Conditions for an energy difference from 2-RDM bounds: 9 electrons in 8 orbitals of the radical cation of diazomethane

CH₂N₂⁺, the radical cation of diazomethane (SMILES C=[N+]=[N-], with its heavy atoms numbered from the left). Bond lengths in Å: C–N2 1.27; N2–N3 1.11; C–H4, C–H5 1.09. We keep 9 electrons in 8 localized ROHF/cc-pVDZ orbitals of the doublet, and freeze the other 12. Filled in the mean field: 1 = sp(N3), 2 = σ(C–H4), 3 = σ(C–H5), 4 = π(N2–N3). Half filled: 5 = p(C) − p(N3). Empty: 6 = π*(C–N2–N3), 7 = σ*(C–H4), 8 = σ*(C–H5).

H = Σ h_pq E_pq + ½ Σ (pq|rs)(E_pq E_rs − δ_qr E_ps), where E_pq = a_p†a_q + b_p†b_q, and a and b annihilate up and down electrons. Our bounds are for this finite model, defined by these rounded integrals, with h_pq = h_qp, (pq|rs) = (qp|rs) = (rs|pq) and all others zero. Repulsion integrals under 12 were replaced by their mean field. All energies are in millihartree.
h11 = −3680, h22 = −3811, h33 = −3811, h44 = −3785, h55 = −3560, h66 = −3370, h77 = −2818, h88 = −2818, h12 = −6, h13 = −6, h23 = −130, h27 = −392, h28 = −26, h37 = −26, h38 = −392, h45 = −62, h46 = −5, h56 = −26, h78 = −3
(11|11) = 794, (11|22) = 174, (11|33) = 174, (11|44) = 439, (11|55) = 320, (11|66) = 454, (11|77) = 167, (11|88) = 167, (22|22) = 711, (22|33) = 413, (22|44) = 268, (22|55) = 412, (22|66) = 319, (22|77) = 641, (22|88) = 402, (33|33) = 711, (33|44) = 268, (33|55) = 412, (33|66) = 319, (33|77) = 402, (33|88) = 641, (44|44) = 561, (44|55) = 376, (44|66) = 514, (44|77) = 256, (44|88) = 256, (55|55) = 447, (55|66) = 407, (55|77) = 386, (55|88) = 386, (66|66) = 510, (66|77) = 301, (66|88) = 301, (77|77) = 644, (77|88) = 389, (88|88) = 644
(14|14) = 29, (15|15) = 28, (16|16) = 52, (23|23) = 15, (25|25) = 31, (26|26) = 14, (27|27) = 150, (28|28) = 18, (35|35) = 31, (36|36) = 14, (37|37) = 18, (38|38) = 150, (45|45) = 75, (46|46) = 128, (56|56) = 122, (57|57) = 18, (58|58) = 18, (78|78) = 16
(11|27) = 17, (11|38) = 17, (11|45) = −133, (11|46) = 105, (11|56) = −169, (22|23) = 16, (22|27) = 19, (22|37) = 26, (22|38) = 97, (22|45) = 76, (22|46) = −14, (22|56) = 121, (33|23) = 16, (33|27) = 97, (33|28) = 26, (33|38) = 19, (33|45) = 76, (33|46) = −14, (33|56) = 121, (44|27) = 41, (44|28) = −13, (44|37) = −13, (44|38) = 41, (44|45) = −37, (44|46) = −73, (44|56) = −84, (44|78) = −17, (55|27) = 85, (55|38) = 85, (55|45) = 34, (55|56) = 51, (55|78) = −13, (66|27) = 58, (66|38) = 58, (66|45) = −24, (66|46) = −42, (66|56) = −55, (66|78) = −14, (77|27) = −23, (77|37) = 22, (77|38) = 93, (77|45) = 70, (77|46) = −14, (77|56) = 111, (88|27) = 93, (88|28) = 22, (88|38) = −23, (88|45) = 70, (88|46) = −14, (88|56) = 111
(14|15) = −28, (14|16) = 37, (15|16) = −38, (23|28) = 14, (23|37) = 14, (23|56) = 12, (23|78) = 12, (25|26) = 20, (25|35) = 15, (25|57) = 20, (25|67) = 14, (26|57) = 13, (27|38) = 39, (27|45) = 23, (27|56) = 36, (28|78) = 14, (35|36) = 20, (35|58) = 20, (35|68) = 14, (36|58) = 13, (37|78) = 14, (38|45) = 23, (38|56) = 36, (45|46) = −53, (45|56) = 81, (46|56) = −24, (57|67) = 12, (58|68) = 12

Let Δ be the energy of the lowest triplet with 8 electrons less that of the lowest doublet with 9, which is an ionization energy within these orbitals. The difference of two lower bounds only estimates Δ. A rigorous window takes each lower bound against the other state's upper bound, so its width is the sum of the two gaps. Which conditions narrow it? The variational 2-RDM (two-electron reduced density matrix) lower bound, or bootstrap, is a semidefinite program. Its unknowns are the one- and two-body moments (expectation values), and it minimizes ⟨H⟩ under conditions that the true state meets. The moments that it finds, the minimizer, need not be those of any state. They can be taken real, and averaged over spin rotations and the changes of orbitals' signs that leave H unchanged. For an open shell, averaging over rotations makes the program smaller but the bound weaker. We start with the sum rules ⟨N⟩ = 9, ⟨E_pq N⟩ = 9⟨E_pq⟩ and ⟨S²⟩ = ¾ for the doublet, or ⟨N⟩ = 8, ⟨E_pq N⟩ = 8⟨E_pq⟩ and ⟨S²⟩ = 2 for the triplet, and with ⟨O†O⟩ ≥ 0 for every O that removes two electrons (the P condition), adds two (Q) or moves one (G). At each step we try further conditions, going on to larger ones, up to a limit, if none gains much. We shortlist them by their results, and from that list keep for both states the cheapest that narrows the window at least half as much as the best. Where a cost differs between the states we give the larger.

For orbital 1, say, α1 = a1†a1, β1 = b1†b1, α1′ = 1 − α1, n1 = E11, m1 = 2 − n1, q1 = n1 − 1, S1 is its spin, and z1, s1 and d1 project on zero, single and double occupation. Numbers are computed in floating point unless they are called proved. Proved bounds are rounded outwards. Unproved energies and gains can be off by 1 in their last digit, as we round them so that they add up. Working uses the printed numbers, an expectation value given without working uses the unrounded moments, and a 0 may be a small number rounded.

The upper bounds come from trial states. Their main configurations are given as the number of electrons in each orbital, with their weights rounded down.
With 9 electrons, the lowest doublet eigenvector is at −21299.325, with 22221000 92.8%, 22211100 2.8%, 22201200 1.4%, 20221020 0.65%, 22021002 0.65%, 22212000 0.33%.
With 8 electrons, the lowest triplet eigenvector is at −20430.501, with 22121000 44.4%, 21221000 44.4%, 22112000 1.4%, 21212000 1.4%, 22120100 1.1%, 21220100 1.1%.
They put Δ at 868.824.

Step 1. P, Q and G leave gaps of 12.893 and 61.359. So the difference of the two lower bounds has an error of −48.466, and the window on Δ has width 74.252.

We look at the doublet. We show a few of the moments, rounded, in units of 10⁻³. We mostly pick ones that differ a lot from the trial state's, or that a test below depends on.
moment | meaning | trial state | minimizer
d6 | π*(C–N2–N3) doubly occupied | 16 | 32
m2n6 | holes in σ(C–H4) times electrons in π*(C–N2–N3) | 3 | 29
m3n6 | holes in σ(C–H5) times electrons in π*(C–N2–N3) | 3 | 29
m4n6 | holes in π(N2–N3) times electrons in π*(C–N2–N3) | 94 | 117
q5n6 | excess electrons in orbital 5 times electrons in π*(C–N2–N3) | 1 | −6
E64² | a pair from π(N2–N3) to π*(C–N2–N3) | −234 | −278
E72² | a pair from σ(C–H4) to σ*(C–H4) | −167 | −189
Against the trial state, the minimizer changes the terms of H that move no electrons by +15.44. Among the others, it saves most on moving a pair from π(N2–N3) to π*(C–N2–N3) (−5.66), then a pair from σ(C–H4) to σ*(C–H4) (−3.28), then a pair from σ(C–H5) to σ*(C–H5) (−3.28).

To find the numbered tests, we scan thousands of simple inequalities at the minimizer, and pick a few that it breaks, favouring short ones with a large estimated gain.

(1) An odd number of electrons in sp(N3), π(N2–N3), orbital 5 and π*(C–N2–N3) leaves a net spin. With Y = m1 + m4 − q5 − n6 and T = S1 − S4 − S5 − S6, Y + 2Tz is odd, so its square is at least 1, and averaging over rotations gives 3Y² + 4T² ≥ 3.
⟨Y²⟩ = ⟨1 + m1 + m4 + n6 + 2 z1 + 2 z4 − s5 + 2 d6 + 2 m1m4 − 2 m1q5 − 2 m1n6 − 2 m4q5 − 2 m4n6 + 2 q5n6⟩ = 1000 + 5 + 73 + 71 + 2(3) + 2(25) − 979 + 2(32) + 2(1) − 2(2) − 2(9) − 2(10) − 2(117) + 2(−6) = 4
⟨T²⟩ = ⟨¾ s1 + ¾ s4 + ¾ s5 + ¾ s6 − 2 S1·S4 − 2 S1·S5 − 2 S1·S6 + 2 S4·S5 + 2 S4·S6 + 2 S5·S6⟩ = ¾(0) + ¾(24) + ¾(979) + ¾(7) − 2(0) − 2(1) − 2(0) + 2(−13) + 2(5) + 2(−14) = 711.5
⟨3Y² + 4T² − 3⟩ = 3(4) + 4(711.5) − 3000 = −142, which is impossible. The trial state gives 8.5.

We look at the triplet.
moment | meaning | trial state | minimizer
d8 | σ*(C–H5) doubly occupied | 2 | 19
q5 | excess electrons in orbital 5 | 13 | −546
s5 | orbital 5 singly occupied | 941 | 437
S1·S8 | spin correlation of sp(N3) and σ*(C–H5) | 0 | 13
E72² | a pair from σ(C–H4) to σ*(C–H4) | −68 | −248
Against the trial state, the minimizer changes the terms of H that move no electrons by −79.64. Among the others, it saves most on moving a pair from σ(C–H4) to σ*(C–H4) (−27.12), then a pair from σ(C–H5) to σ*(C–H5) (−27.12), then a pair from π(N2–N3) to π*(C–N2–N3) (−10.40).

(2) The spin of sp(N3) can couple to σ*(C–H5) only while that holds one electron, and S1·S8 is −¾ in a singlet and ¼ in a triplet. So S1·S8 ≤ ¼ s8.
⟨¼ s8 − S1·S8⟩ = ¼(19) − 13 = −8.25, which is impossible. The trial state gives 1.9.

(3) An orbital that is empty or doubly occupied acts as a spin ½ (Anderson's pseudospin), which adding a pair flips. W = ¼[(n5 − 1)(n6 − 1) + (E56² + E65²)] is a product of the pseudospins of orbital 5 and π*(C–N2–N3). It is ¼ or −¾ if neither is singly occupied, and otherwise 0. So W ≤ ¼(1 − s5).
⟨¼(1 − s5) − W⟩ = ⟨¼ + ¼ q5 − ¼ s5 − ¼ q5n6 − ½ E65²⟩ = 250 + ¼(−546) − ¼(437) − ¼(100) − ½(24) ≈ −33, which is impossible. The trial state gives 22.6.

Erdahl's T1 condition is ⟨O†O + OO†⟩ ≥ 0 for any sum O of products of three annihilators. The three-body terms cancel. T2 is like T1, but for products of a creator followed by two annihilators. Braces limit O to some orbitals. Three sets in braces give the orbitals for each of O's three factors. We can ask that a few orbitals have a positive reduced density matrix, with only the electron numbers and spins that the other orbitals can complete. Its higher moments are new unknowns, shared with any other condition on those orbitals.
A condition's cost is its number of Lagrange multipliers: one for an equation or inequality, and r(r + 1)/2 for each spin block with r rows, which makes 6304 for P, Q and G. Its gain is the rise in the bound when we add it and solve again.
To search for good orbitals for a type of condition, we estimate the gains of many choices for one state, solve with up to three of the most promising, and list the best for that state. Other candidates may just take the orbitals of a numbered test. In all we solve with 11 conditions, and list 9.
condition | cost | doublet's gain | triplet's gain | error | width
(1) alone | 1 | 0.684 | 0.000 | −49.150 | 73.568
density matrix of {5,6} | 15 | 0.401 | 3.508 | −45.359 | 70.343
density matrix of {1,8} | 15 | 0.000 | 1.217 | −47.249 | 73.035
(2) for every choice of orbitals | 56 | 0.851 | 3.956 | −45.361 | 69.445
T2 on {4,5,6}†{5}{4,6} | 99 | 1.920 | 0.043 | −50.343 | 72.289
T1 on {2,8}{3,7}{1,4,8} | 308 | 0.466 | 8.618 | −40.314 | 65.168
T2 on {5,6,7} | 423 | 0.291 | 3.269 | −45.488 | 70.692
density matrix of {1,4,5,6} | 944 | 3.278 | 23.092 | −28.652 | 47.882
density matrix of {3,5,6,8} | 944 | 3.254 | 13.665 | −38.055 | 57.333
We keep the density matrix of {1,4,5,6}, and the gaps become 9.615 and 38.267.

Step 2. The triplet has the larger gap.
moment | meaning | trial state | minimizer
q5 | excess electrons in orbital 5 | 13 | −659
s5 | orbital 5 singly occupied | 941 | 313
S1·S7 | spin correlation of sp(N3) and σ*(C–H4) | 0 | 11
S2·S6 | spin correlation of σ(C–H4) and π*(C–N2–N3) | 5 | 40
E72² | a pair from σ(C–H4) to σ*(C–H4) | −68 | −237

The negative eigenvalues of the whole T1 matrix, over spin orbitals, add up to −413 in those units, with most weight on products of the orbitals 127 (7%), 138 (7%), 247 (6%) and 348 (6%). Those of T2 add up to −1391, led by 2†25 (2%), 3†35 (2%), 6†27 (2%) and 6†38 (2%).

(4) The spin of sp(N3) can couple to σ*(C–H4) only while that holds one electron. So S1·S7 ≤ ¼ s7.
⟨¼ s7 − S1·S7⟩ = ¼(15) − 11 = −7.25, which is impossible. The trial state gives 1.9.

(5) This tests the spins and occupations of σ(C–H4), π*(C–N2–N3) and σ*(C–H4) with the T2 operators u = a6†a2a7, v = b6†b2a7 and w = b6†a2b7, writing (u,v) for ⟨u†v + vu†⟩.
(u,u) = ⟨α2α6′α7 + α2′α6α7′⟩ = ⟨¼ n6 + ¼ n7 − ¼ q2n6 + ¼ q2n7 − ¼ n6n7 − ⅓ S2·S6 + ⅓ S2·S7 − ⅓ S6·S7⟩ = ¼(275) + ¼(49) − ¼(110) + ¼(−40) − ¼(54) − ⅓(40) + ⅓(−4) − ⅓(9) ≈ 12.3
(v,v) = ⟨β2β6′α7 + β2′β6α7′⟩ = ⟨¼ n6 + ¼ n7 − ¼ q2n6 + ¼ q2n7 − ¼ n6n7 − ⅓ S2·S6 − ⅓ S2·S7 + ⅓ S6·S7⟩ = ¼(275) + ¼(49) − ¼(110) + ¼(−40) − ¼(54) − ⅓(40) − ⅓(−4) + ⅓(9) = 21
(w,w) = ⟨α2β6′β7 + α2′β6β7′⟩ = ⟨¼ n6 + ¼ n7 − ¼ q2n6 + ¼ q2n7 − ¼ n6n7 + ⅓ S2·S6 − ⅓ S2·S7 − ⅓ S6·S7⟩ = ¼(275) + ¼(49) − ¼(110) + ¼(−40) − ¼(54) + ⅓(40) − ⅓(−4) − ⅓(9) ≈ 42
(u,v) = ⟨a2†b6†b2a6⟩ = ⟨−⅔ S2·S6⟩ = −⅔(40) ≈ −26.7
(u,w) = ⟨a6†b7†b6a7⟩ = ⟨−⅔ S6·S7⟩ = −⅔(9) = −6
(v,w) = ⟨−a2†b7†b2a7⟩ = ⟨⅔ S2·S7⟩ = ⅔(−4) ≈ −2.7
For O = 5u + 4v + w, (O,O) = 25(12.3) + 16(21) + 42 + 40(−26.7) + 10(−6) + 8(−2.7) ≈ −464, which is impossible. The trial state gives 287.

T2′ extends T2 by letting each of its two squares add its own single annihilators, on any of the same orbitals, to O. Doublet or quartet limits O to that spin.
We solve with 16 conditions, and list 10.
condition | cost | doublet's gain | triplet's gain | error | width
density matrix of {1,7} | 15 | 0.000 | 1.258 | −27.394 | 46.624
(4) for every choice of orbitals | 56 | 0.198 | 4.542 | −24.308 | 43.142
quartet T1 on {1,2,3,4,5,6} | 210 | 0.000 | 0.000 | −28.652 | 47.882
T1 on {1,5}{2,3}{2,7,8} | 308 | 0.463 | 7.830 | −21.285 | 39.589
T2 on {2,6,7} | 423 | 0.020 | 2.103 | −26.569 | 45.759
T2 on {5,6,7,8}†{7,8}{2,3,7,8} | 1386 | 1.745 | 7.367 | −23.030 | 38.770
quartet T1 | 1596 | 0.738 | 0.000 | −29.390 | 47.144
T1 on {2,3,5,6,7,8} | 2695 | 5.480 | 12.463 | −21.669 | 29.939
T2′ on {2,3,7,8} | 2928 | 2.476 | 5.071 | −26.057 | 40.335
T2′ on {2,7,8}†{7,8}{1,2,4,5,6} | 3240 | 0.365 | 4.705 | −24.312 | 42.812
We keep T2 on {5,6,7,8}†{7,8}{2,3,7,8}, and the gaps become 7.870 and 30.900.

Step 3. The triplet has the larger gap.
moment | meaning | trial state | minimizer
d8 | σ*(C–H5) doubly occupied | 2 | 10
q5 | excess electrons in orbital 5 | 13 | −569
s5 | orbital 5 singly occupied | 941 | 394
m1n8 | holes in sp(N3) times electrons in σ*(C–H5) | 0 | 29
E72² | a pair from σ(C–H4) to σ*(C–H4) | −68 | −177

(6) W = S3·S8 − 3 S1·S8 vanishes unless σ*(C–H5) has an unpaired electron. If only orbital 3 has one too, W ≥ −¾, and if only 1 has, W ≥ −¾. If both have, W is −½ in the quartet and ½ ± ½√13 in the doublets. So, rounding down, W ≥ −(11/8) s8.
⟨(11/8) s8 + S3·S8 − 3 S1·S8⟩ = (11/8)(13) + (−5) − 3(7) ≈ −8.1, which is impossible. The trial state gives 5.8.

(7) An odd number of electrons in sp(N3), σ(C–H5) and σ*(C–H5) leaves a net spin. With Y = m1 − q3 − n8 and T = S1 − S3 − S8, Y + 2Tz is odd, so 3Y² + 4T² ≥ 3.
⟨Y²⟩ = ⟨1 + m1 + n8 + 2 z1 − s3 + 2 d8 − 2 m1q3 − 2 m1n8 + 2 q3n8⟩ = 1000 + 35 + 33 + 2(5) − 201 + 2(10) − 2(4) − 2(29) + 2(−25) = 781
⟨T²⟩ = ⟨¾ s1 + ¾ s3 + ¾ s8 − 2 S1·S3 − 2 S1·S8 + 2 S3·S8⟩ = ¾(25) + ¾(201) + ¾(13) − 2(8) − 2(7) + 2(−5) ≈ 139
⟨3Y² + 4T² − 3⟩ = 3(781) + 4(139) − 3000 = −101, which is impossible. The trial state gives 27.8. Mixing in 101/128.8 ≈ 78% of the trial state would repair it, so alone it can close at most that much of the gap.

We solve with 14 conditions, and list 9.
condition | cost | doublet's gain | triplet's gain | error | width
(7) alone | 1 | 0.000 | 0.511 | −22.519 | 38.259
density matrix of {1,3,8} | 105 | 0.025 | 1.687 | −21.368 | 37.058
(7) for every choice of orbitals | 168 | 0.323 | 0.998 | −22.355 | 37.449
T2 on {2,3,7,8}†{1,4}{7,8} | 664 | 0.113 | 1.758 | −21.385 | 36.899
density matrix of {1,2,3,8} | 944 | 0.514 | 3.392 | −20.152 | 34.864
T1 on {1,2,3,6}{2,5,7,8}{2,3,5,7,8} | 3675 | 2.811 | 8.319 | −17.522 | 27.640
T2 on {1,2,3,7,8}†{4,5}{1,2,3,7,8} | 6325 | 1.802 | 4.897 | −19.935 | 32.071
T1 on {1,2,3,5,6,7,8} | 6958 | 3.835 | 9.349 | −17.516 | 25.586
quartet T2 on {1,2,3,5,7,8}†{1,2,3,5,7,8}{2,3,5,6,7,8} | 8001 | 1.892 | 0.058 | −24.864 | 36.820
We keep T1 on {1,2,3,6}{2,5,7,8}{2,3,5,7,8}, and the gaps become 5.059 and 22.581.

Step 4. The triplet has the larger gap. The unit is now 10⁻⁴.
moment | meaning | trial state | minimizer
d7 | σ*(C–H4) doubly occupied | 24 | 77
q5 | excess electrons in orbital 5 | 128 | −5878
s5 | orbital 5 singly occupied | 9409 | 3864
S4·S7 | spin correlation of π(N2–N3) and σ*(C–H4) | 0 | 44
E83² | a pair from σ(C–H5) to σ*(C–H5) | −676 | −1536

(8) W = S2·S7 − 3 S4·S7 vanishes unless σ*(C–H4) has an unpaired electron. If only orbital 2 has one too, W ≥ −¾, and if only 4 has, W ≥ −¾. If both have, W is −½ in the quartet and ½ ± ½√13 in the doublets. So, rounding down, W ≥ −(11/8) s7.
⟨(11/8) s7 + S2·S7 − 3 S4·S7⟩ = (11/8)(77) + (−52) − 3(44) ≈ −78, which is impossible. The trial state gives 57.

(9) The spin of π(N2–N3) can couple to σ*(C–H4) only while that holds one electron. So S4·S7 ≤ ¼ s7.
⟨¼ s7 − S4·S7⟩ = ¼(77) − 44 = −24.75, which is impossible. The trial state gives 18.4. So alone it can close at most 24.75/43.15 ≈ 57% of the gap.

We solve with 9 conditions, and list 7.
condition | cost | doublet's gain | triplet's gain | error | width
(9) alone | 1 | 0.001 | 0.214 | −17.309 | 27.425
(9) for every choice of orbitals | 56 | 0.031 | 0.496 | −17.057 | 27.113
density matrix of {2,4,7} | 105 | 0.007 | 1.200 | −16.329 | 26.433
density matrix of {2,3,4,7} | 944 | 0.059 | 2.212 | −15.369 | 25.369
quartet T1 | 1596 | 0.028 | 0.000 | −17.550 | 27.612
T1 on {3,7,8}{2,3,4,6}{4,5,6,7,8} | 3625 | 0.408 | 2.115 | −15.815 | 25.117
quartet T2 on {1,2,3,5,6,7,8}†{1,3,5,7,8}{2,3,5,7,8} | 5565 | 0.702 | 0.066 | −18.158 | 26.872
We keep the density matrix of {2,3,4,7}, and the gaps become 5.000 and 20.369.

Step 5. The triplet has the larger gap.
moment | meaning | trial state | minimizer
d8 | σ*(C–H5) doubly occupied | 24 | 69
q5 | excess electrons in orbital 5 | 128 | −6102
s5 | orbital 5 singly occupied | 9409 | 3678
S4·S8 | spin correlation of π(N2–N3) and σ*(C–H5) | 0 | 46
E83² | a pair from σ(C–H5) to σ*(C–H5) | −676 | −1451

(10) W = S3·S8 − 3 S4·S8 vanishes unless σ*(C–H5) has an unpaired electron. If only orbital 3 has one too, W ≥ −¾, and if only 4 has, W ≥ −¾. If both have, W is −½ in the quartet and ½ ± ½√13 in the doublets. So, rounding down, W ≥ −(11/8) s8.
⟨(11/8) s8 + S3·S8 − 3 S4·S8⟩ = (11/8)(82) + (−55) − 3(46) ≈ −80, which is impossible. The trial state gives 57. So alone it can close at most 80/137 ≈ 58% of the gap.

(11) The spin of π(N2–N3) can couple to σ*(C–H5) only while that holds one electron. So S4·S8 ≤ ¼ s8.
⟨¼ s8 − S4·S8⟩ = ¼(82) − 46 = −25.5, which is impossible. The trial state gives 18.4. So alone it can close at most 25.5/43.9 ≈ 58% of the gap.

We solve with 10 conditions, and list 8.
condition | cost | doublet's gain | triplet's gain | error | width
(11) alone | 1 | 0.076 | 0.356 | −15.089 | 24.937
(10) alone | 1 | 0.050 | 0.372 | −15.047 | 24.947
density matrix of {4,8} | 15 | 0.076 | 0.356 | −15.089 | 24.937
density matrix of {3,4,8} | 105 | 0.134 | 0.835 | −14.668 | 24.400
T1 on {2,8}{3,5,7,8}{2,3,4,5,7} | 1264 | 0.191 | 0.691 | −14.869 | 24.487
quartet T2 on {1,2,3,7,8} | 1275 | 0.116 | 0.071 | −15.414 | 25.182
quartet T1 | 1596 | 0.034 | 0.000 | −15.403 | 25.335
T2 on {2,3,7,8}†{5,6,8}{2,3,5,6,7} | 6636 | 1.195 | 0.952 | −15.612 | 23.222
We keep T2 on {2,3,7,8}†{5,6,8}{2,3,5,6,7}, and the gaps become 3.805 and 19.417.

Step 6. The triplet has the larger gap.
moment | meaning | trial state | minimizer
d8 | σ*(C–H5) doubly occupied | 24 | 62
q5 | excess electrons in orbital 5 | 128 | −6137
s5 | orbital 5 singly occupied | 9409 | 3650
S4·S8 | spin correlation of π(N2–N3) and σ*(C–H5) | 0 | 43
E83² | a pair from σ(C–H5) to σ*(C–H5) | −676 | −1390

(12) This tests the amplitude for moving an electron from σ(C–H5) to σ*(C–H5) with the T2 operators u = b8†b4a8, v = α8a4 and w = b8†a3b4.
(u,u) = ⟨β4α8β8′ + β4′α8′β8⟩ = ⟨½ n8 − d8 − ⅔ S4·S8⟩ = 15
(v,v) = ⟨α4α8 + α4′α8⟩ = ⟨½ n8⟩ = 106
(w,w) = ⟨α3β4β8′ + α3′β4′β8⟩ = ⟨½ + ½ q3 − ¼ m4 − ¼ n8 − ¼ q3m4 − ¼ q3n8 + ¼ m4n8 − ⅓ S3·S4 + ⅓ S3·S8 − ⅓ S4·S8⟩ = 7506
(u,v) = ⟨−a4†b8†b4a8⟩ = ⟨⅔ S4·S8⟩ = 29
(u,w) = ⟨−a8†a3 + a8†a3β4′ + a8†a3β8⟩ = ⟨−½ E83 + ½ E83n8 + ⅓ E83m4 − ⅙ E84E43⟩ = −420
(v,w) = 0
For O = 17u − 4v + w, (O,O) = 289(15) + 16(106) + 7506 − 136(29) + 34(−420) − 8(0) = −4687, which is impossible. The trial state gives 5604.

We solve with 6 conditions, and list 5.
condition | cost | doublet's gain | triplet's gain | error | width
T2 on {8}†{4,8}{3,4,7} | 81 | 0.000 | 0.389 | −15.223 | 22.833
T2 on {3,4,8} | 423 | 0.001 | 0.392 | −15.221 | 22.829
density matrix of {3,4,7,8} | 944 | 0.061 | 0.780 | −14.893 | 22.381
quartet T1 | 1596 | 0.020 | 0.000 | −15.632 | 23.202
T1 on {3,7,8}{4,5,7,8}{2,3,4,5,8} | 1901 | 0.065 | 0.534 | −15.143 | 22.623
We keep the density matrix of {3,4,7,8}, and the gaps become 3.744 and 18.637.

For comparison, P, Q and G would leave 3.904 and 29.752 with all of T1 at a cost of 15792, or 0.309 and 30.572 with all of T2′ at a cost of 164856.

For the member of the multiplet with Sz = S, which S₊ annihilates, instead of the average over rotations, P, Q and G alone would cost 18200 and leave an energy gap of 5.331 for the doublet and 6.404 for the triplet.

For the conditions that we kept, the Lagrange multipliers write H as a constant plus terms with nonnegative expectation values (a sum-of-squares certificate, too long to print). Rounding them and the trial states, checking in exact arithmetic and rounding the result outwards proves −21303.070 ≤ E(doublet) ≤ −21299.325 and −20449.139 ≤ E(triplet) ≤ −20430.501.
So 850.186 ≤ Δ ≤ 872.569.